Ground-space overlaps and the gap of a 5-state chain with a matrix-product ground state

On an infinite chain with the states |0⟩, |1⟩, |2⟩, |3⟩, |4⟩, Ω has amplitudes ⋯A(s₁)A(s₂)⋯, where
A(0) = [[1,0,0], [0,1,0], [0,0,2]]
A(1) = [[0,0,1], [1,0,0], [0,2,0]]
A(2) = [[1,0,0], [0,−1,0], [0,0,2]]
A(3) = [[1,0,0], [0,1,0], [0,0,0]]
A(4) = [[0,1,0], [0,0,1], [1,0,0]]
In H = Σhᵢ, each h projects 2 adjacent sites on the kernel of their density matrix in Ω. Bound the bulk gap Δ.

All bounds are rounded outwards (lower ones down, upper ones up). Percentages come from the printed bounds.

The entries of A(s₁)A(s₂) give the 2-site states that occur in Ω:
(1,1): |00⟩ + |02⟩ + |03⟩ + |14⟩ + |20⟩ + |22⟩ + |23⟩ + |30⟩ + |32⟩ + |33⟩ + |41⟩
(1,2): |04⟩ + 2|11⟩ + |24⟩ + |34⟩ + |40⟩ − |42⟩ + |43⟩
(1,3): |01⟩ + 2|10⟩ + 2|12⟩ + |21⟩ + |31⟩ + |44⟩
(2,1): |01⟩ + |10⟩ + |12⟩ + |13⟩ − |21⟩ + |31⟩ + |44⟩
(2,2): |00⟩ − |02⟩ + |03⟩ + |14⟩ − |20⟩ + |22⟩ − |23⟩ + |30⟩ − |32⟩ + |33⟩ + 2|41⟩
(2,3): |04⟩ + |11⟩ − |24⟩ + |34⟩ + 2|40⟩ + 2|42⟩
(3,1): 2|04⟩ + 2|11⟩ + 2|24⟩ + |40⟩ + |42⟩ + |43⟩
(3,2): 4|01⟩ + 2|10⟩ − 2|12⟩ + 2|13⟩ + 4|21⟩ + |44⟩
(3,3): 4|00⟩ + 4|02⟩ + 2|14⟩ + 4|20⟩ + 4|22⟩ + |41⟩
They span 9 of 25 dimensions. Products of length 2 span all 3×3 matrices and 3 sites have exactly 9 zero-energy states. So on any longer stretch those differ only by their end indices, and Ω is the infinite chain's only one.

Lower bounds. Let εₘ be the least nonzero level of m consecutive terms with open ends. Terms more than 1 apart commute, so their products are ≥ 0, and ‖h‖ ≤ 1. Squaring the block and adding its translates, as Knabe did, then gives Δ ≥ (mεₘ − 1)/(m − 1), which no length below makes positive. A semidefinite program also looks for a γ for which H² − γH splits into positive m-term pieces and positive distant products, so Δ ≥ γ.
m | largest matrix | εₘ ≥ | unknowns in the program | γ | seconds
2 | 47 | 0.0778 | 56 | fails (≈ −0.69) | 0.05
3 | 219 | 0.0613 | 2322 | fails (≈ −0.011) | 6

The transfer map E(X) = ΣA(s)XA(s)ᵀ is [[3,1,1], [1,3,1], [1,4,8]] on X₁₁,X₂₂,X₃₃ and [[1,1,1], [2,0,1], [1,2,4]] on X₁₂,X₂₃,X₃₁ (likewise transposed). From (x + 1)²(x − 1)²(x − 2)(x − 3)(x − 5)²(x − 9) = 0 its top eigenvalue is λ = 9, with left eigenvector L = diag(2, 5, 7) and right R = diag(1, 1, 5). The next in modulus is 5, so the correlation length is 1.70.

Inner products of n-site ground states are entries of Eⁿ, here block by block:
E²: [[11,10,12], [7,14,12], [15,45,69]]; [[4,3,6], [3,4,6], [9,9,19]]
E³: [[55,89,117], [47,97,117], [159,426,612]]; [[16,16,31], [17,15,31], [46,47,94]]
They fix δ = ‖G_XY G_YZ − G_XYZ‖, where G projects on the zero-energy states of adjacent stretches X, Y, Z. Following Fannes, Nachtergaele and Werner, cover the chain by blocks XY of m terms, s = |X| = |Z| sites apart. Each is at least εₘ(1 − G), and those projectors add up to an operator with gap at least 1 − 2δ. Averaging over the s placements gives Δ ≥ (s/m)εₘ(1 − 2δ):
2+1+2 sites: δ ≤ 0.821, no bound
2+2+2 sites: δ ≤ 0.478, Δ ≥ (2/3)·0.0613·0.044 ≥ 0.00179
Nachtergaele's martingale method instead sorts an excitation by the leftmost site Z at which it leaves the ground space. If YZ has n sites and m terms, X is infinite and δ√n < 1, then Δ ≥ εₘ(1 − δ√n)²/m:
∞+2+1 sites: δ ≤ 0.503, δ√3 ≤ 0.872, Δ ≥ 0.0778·0.128²/2 ≥ 0.000637
∞+3+1 sites: δ ≤ 0.288, δ√4 ≤ 0.576, Δ ≥ 0.0613·0.424²/3 ≥ 0.00367

One site has density matrix [[147,0,137,7,0], [0,43,0,0,0], [137,0,147,−3,0], [7,0,−3,7,0], [0,0,0,0,34]]/378. A single mode Σₓe^(ikx)(Oₓ − ⟨O⟩)Ω is orthogonal to Ω, so Δ is at most its energy f/S, where f and S are the Fourier sums over all x of ⟨O₀†HOₓ⟩ and of the connected Cₓ = ⟨O₀†Oₓ⟩. Cₓ and S come from unrounded values. The 9 best distinct bounds from the |s⟩⟨t|, with k the best multiple of π/2 or π/3 for each O:
O | ⟨O⟩ | C₀, C₁, C₂ | f | k | S | Δ ≤
|1⟩⟨0| | 0 | 7/18, 1/42, 0.0160 | 0.2165 − 0.04057 cos k | 0 | 0.5141 | 0.343
|1⟩⟨2| | 0 | 7/18, −41/3402, 0.0119 | 0.2165 − 0.07211 cos k | 0 | 0.4160 | 0.348
|1⟩⟨4| | 0 | 17/189, 41/1701, 0.00689 | 0.07583 + 0.01307 cos k | 0 | 0.1681 | 0.529
|2⟩⟨1| | 0 | 43/378, −41/3402, 0.0119 | 0.1004 − 0.03346 cos k | 0 | 0.1408 | 0.476
|2⟩⟨3| | −1/126 | 0.0185, 95/47628, 0.000394 | 0.01482 − 0.0005565 cos k | 0 | 0.02340 | 0.610
|2⟩⟨4| | 0 | 17/189, −19/1701, 0.0113 | 0.07968 − 0.02815 cos k | 0 | 0.1116 | 0.462
|3⟩⟨0| | 1/54 | 0.389, 5/2916, 5/8748 | 0.4949 − 0.2611 cos k | 0 | 287/729 | 0.594
|4⟩⟨0| | 0 | 7/18, 11/567, 0.0127 | 0.2669 − 0.01331 cos k | 0 | 0.4855 | 0.523
|4⟩⟨2| | 0 | 7/18, −19/1701, 0.0113 | 0.2669 − 0.05305 cos k | 0 | 0.4105 | 0.521
Optimizing a plane wave of one tensor that replaces the A's on 1, 2, 3 sites (36, 180, 900 parameters, 5 s) gives Δ ≤ 0.0419, 0.0372, 0.0363 at k = 0.

So 0.00367 ≤ Δ ≤ 0.0363, a width of 90% of the upper bound. Overlapping blocks reach 4.9% of the upper bound, and the martingale method 10%.